Bounds on the spread of a 8a′ hole in HSiF

HSiF lies in the yz plane, with z pointing from Si to F and H on the +y side. It has Si–H = 1.55 Å, Si–F = 1.64 Å and ∠HSiF = 97°. Ĥ is the Coulomb Hamiltonian of 8 electrons (16 more are frozen) in 6 orbitals: 8a′² 2a″² 9a′² 10a′² of Hartree–Fock (RHF) in cc-pVDZ, and the span of their 2 most occupied MP2 natural virtuals. Its rounded integrals define a finite-basis problem, not the continuum one. Energies are in eV, with totals counted from E(RHF) = −388.948 Eh. The Fock levels are 8a′ −17.90 (90% on F), 2a″ −17.44 (95% on F), 9a′ −15.27 (40% on Si), 10a′ −9.58 (73% on Si), 3a″ 9.35 and 11a′ 15.91. Percentages are uncertified weights of orbitals on atoms and, below, of vectors in excitations i → a of the RHF determinant (only the largest are listed).

ψ is the lowest of 57 ¹A′ states (in Cs). An electron is suddenly removed from 8a′. Bound the probability F(t) that the ion is left less than t above ψ, from k Lanczos steps on the normalized hole state. Their diagonal and off-diagonal elements a_k and b_k are fixed by its first 2k energy moments (ψ comes from an untimed, verified diagonalization). Bounds are rounded outwards. Widths are taken from the printed bounds; other table entries, intermediate steps and diagnostics use unrounded values.

The 8a′ spin orbital has occupation 0.9960, and its hole spreads over 108 ²A′ states with mean a₁ = 18.491, against Koopmans' 17.90. The variance, b₁² = 7.724², is 52% 8a′ 2a″ → 3a″, 28% 8a′² → 11a′ and 10% 8a′ 10a′ → 11a′. By Cantelli, F(10) ≤ 7.724²/(7.724² + 8.491²) ≈ 0.453 and F(34) ≥ 15.509²/(7.724² + 15.509²) ≈ 0.801.

With a₂ = 47.422 and b₂ = 13.008, the orthonormal polynomials at t = 22 are p₁ = 3.509/7.724 = 0.4543 and p₂ = (−25.422×0.4543 − 7.724)/13.008 = −1.4816. So a line at 22 can hold at most 1/(1 + 0.4543² + 1.4816²) < 0.295. It does so when the Lanczos matrix is extended to 3×3 with the diagonal element 22 − 13.008×0.4543/(−1.4816) ≈ 26.0, which gives the rounded weights 0.6699 at 15, 0.2940 at 22 and 0.0361 at 54.9. By the Chebyshev–Markov–Stieltjes inequalities, its weight below t, without and with that line, encloses the true one: F(22) is in [0.669, 0.964]. No gap is needed.

The chain goes on with (a, b) = (73.0, 22.4), (59.7, 33.9), …, and 32 steps take 1 ms. The table bounds F(t), and its last row the most that any cell of a fine partition of the energy axis can hold:
t | k = 1 | k = 2 | k = 4 | k = 8 | k = 16 | k = 32
10 | [0, 0.453] | [0, 0.114] | [0, 0.009] | [0, 0.002] | [0, 0.001] | [0, 0.001]
14 | [0, 0.748] | [0, 0.466] | [0, 0.093] | [0, 0.034] | [0, 0.007] | [0, 0.001]
16 | [0, 0.906] | [0, 0.879] | [0, 0.783] | [0, 0.700] | [0.007, 0.345] | [0.047, 0.048]
18 | [0, 0.996] | [0.129, 0.959] | [0.662, 0.931] | [0.786, 0.924] | [0.905, 0.917] | [0.915, 0.916]
20 | [0.036, 1] | [0.473, 0.962] | [0.842, 0.933] | [0.879, 0.926] | [0.914, 0.917] | [0.915, 0.916]
22 | [0.171, 1] | [0.669, 0.964] | [0.881, 0.934] | [0.899, 0.927] | [0.915, 0.918] | [0.915, 0.916]
26 | [0.485, 1] | [0.820, 0.969] | [0.904, 0.939] | [0.911, 0.932] | [0.915, 0.924] | [0.918, 0.919]
34 | [0.801, 1] | [0.896, 0.980] | [0.916, 0.957] | [0.920, 0.950] | [0.931, 0.940] | [0.936, 0.938]
any one line | ≤ 1 | ≤ 0.96 | ≤ 0.93 | ≤ 0.92 | ≤ 0.89 | ≤ 0.87

Diagonalization (uncertified) finds the main lines 0.046 at 15.02 (92% 9a′ hole), 0.87 at 16.38 (87% 8a′ hole), 0.017 at 43.25 (44% 8a′ 2a″ → 3a″) and 0.011 at 48.30 (51% 2a″² → 11a′). By k = 32, at least 13% of the 8a′ hole is provably outside its strongest line.

For each hole, the same bounds on F at a window's two ends bound the weight in it:
hole | occupation | a₁ | b₁ | k | heaviest Ritz line | window | weight in it
8a′ | 0.996 | 18.49 | 7.72 | 32 | 0.868 at 16.38 | 14 to 18 | [0.914, 0.915]
2a″ | 0.994 | 18.05 | 7.70 | 32 | 0.928 at 16.01 | 14 to 18 | [0.928, 0.929]
9a′ | 0.999 | 15.41 | 2.80 | 32 | 0.929 at 15.02 | 13 to 17 | [0.984, 0.985]
10a′ | 0.995 | 9.69 | 2.47 | 32 | 0.991 at 9.49 | 7 to 11 | [0.991, 0.992]